Sums of squares for a spin-½ chain with XZX, XX and YY terms

Each site n ∈ ℤ has a spin ½, with Pauli matrices Xₙ, Yₙ, Zₙ, and

H = Σₙ [XₙZₙ₊₁Xₙ₊₂ − XₙXₙ₊₁ + YₙYₙ₊₁].

Bound the ground-state energy per site, e, by writing H as a constant plus squares.

Bounds are rounded outwards (lower ones down, upper ones up). Gaps come from the printed numbers, unless stated otherwise.

Term by term, e ≥ −3. Anticommuting terms do better: (X₁Z₂X₃ − X₂X₃ + Y₃Y₄)² = 3, so e ≥ −√3 ≥ −1.733.

A square A†A has a nonnegative mean, and a Pauli string's lies in [−1, 1]. Write ≃ for equality once summed over translates.
A = 12 − 2Z₂ + 2iX₁Y₂ + 7Y₁Y₂ − 6X₂X₃ + 7X₂Z₃X₄ has A†A = 286 + 28Z₁ − 48Z₂ − 8X₁X₂ + 168Y₁Y₂ − 144X₂X₃ + 24X₁Z₂X₃ + 168X₂Z₃X₄ − 28X₁Z₂Z₃X₄ ≃ 286 − 20Z₁ − 152X₁X₂ + 168Y₁Y₂ + 192X₁Z₂X₃ − 28X₁Z₂Z₃X₄.
B = 10 + 3Z₂ − 9X₁X₂ + 3iY₂X₃ + 10Y₂Y₃ + 9iY₂Z₃X₄ has B†B = 380 + 60Z₂ + 60Z₃ − 180X₁X₂ + 18X₂X₃ + 200Y₂Y₃ − 180X₃X₄ + 54X₁Z₂X₃ + 54X₂Z₃X₄ + 162X₁Z₂Z₃X₄ ≃ 380 + 120Z₁ − 342X₁X₂ + 200Y₁Y₂ + 108X₁Z₂X₃ + 162X₁Z₂Z₃X₄.
The summand of H is then ≃ 0.00475 A†A + 0.00081 B†B − 1.6663 − 0.0022 Z₁ − 0.00098 X₁X₂ + 0.04 Y₁Y₂ + 0.00052 X₁Z₂X₃ + 0.00178 X₁Z₂Z₃X₄, so e ≥ −1.71178, after subtracting the sizes of the leftover strings.

Matrix-product states of bond dimension χ give e ≤ −1.508 (χ = 2), −1.542 (χ = 4), −1.550 (χ = 8) and −1.551 (χ = 16 to 32). From its unrounded means, the best has ⟨A†A⟩ = 17.4 and ⟨B†B⟩ = 70.9. With their weights these contribute 0.083 + 0.057 = 0.140 to its excess of about 0.161 over −1.71178, and the leftover strings the rest. The best product state found has −1.185, which puts the correlation energy at about 0.366. Gaps to −1.551 below are fractions of that.

A semidefinite program finds the best squares built from all strings, of limited length, in a window of sites, with leftover terms of H bounded by their size:

most factors | most sites spanned | window | strings | e ≥ | gap | time
1 | 1 | 4 | 13 | −3 | 396% | 0.01 s
1 | 1 | 12 | 37 | −3 | 396% | 0.01 s
2 | 2 | 4 | 40 | −1.692 | 39% | 0.01 s
2 | 2 | 10 | 112 | −1.652 | 28% | 0.07 s
2 | 3 | 6 | 100 | −1.632 | 22% | 0.06 s
3 | 3 | 4 | 112 | −1.692 | 39% | 0.04 s
3 | 3 | 6 | 208 | −1.586 | 9.6% | 0.4 s
2 | 3 | 10 | 184 | −1.612 | 17% | 0.3 s
3 | 3 | 8 | 304 | −1.584 | 9.0% | 2 s
3 | 4 | 6 | 397 | −1.586 | 9.6% | 2 s

So −1.584 ≤ e ≤ −1.551. The lower bound comes from the row (3, 3, 8), by a separate certificate that is not printed. The row (3, 3, 6) falls from −1.586 to −1.587 when the squares may not use Yₙ anywhere. Dropping Xₙ, XₙXₙ₊₁, the identity, Zₙ, XₙZₙ₊₁, ZₙXₙ₊₁ or YₙXₙ₊₁ alone widens its unrounded gap by under 2%. Other strings, which it uses no more than these, were not tested.

uncertified mean | best row's optimum | trial state
XₙZₙ₊₁Xₙ₊₂ | −0.557 | −0.476
XₙXₙ₊₁ | 0.409 | 0.472
YₙYₙ₊₁ | −0.618 | −0.603
Zₙ | 0.158 | 0.161
XₙZₙ₊₁Zₙ₊₂Xₙ₊₃ | −0.061 | 0.031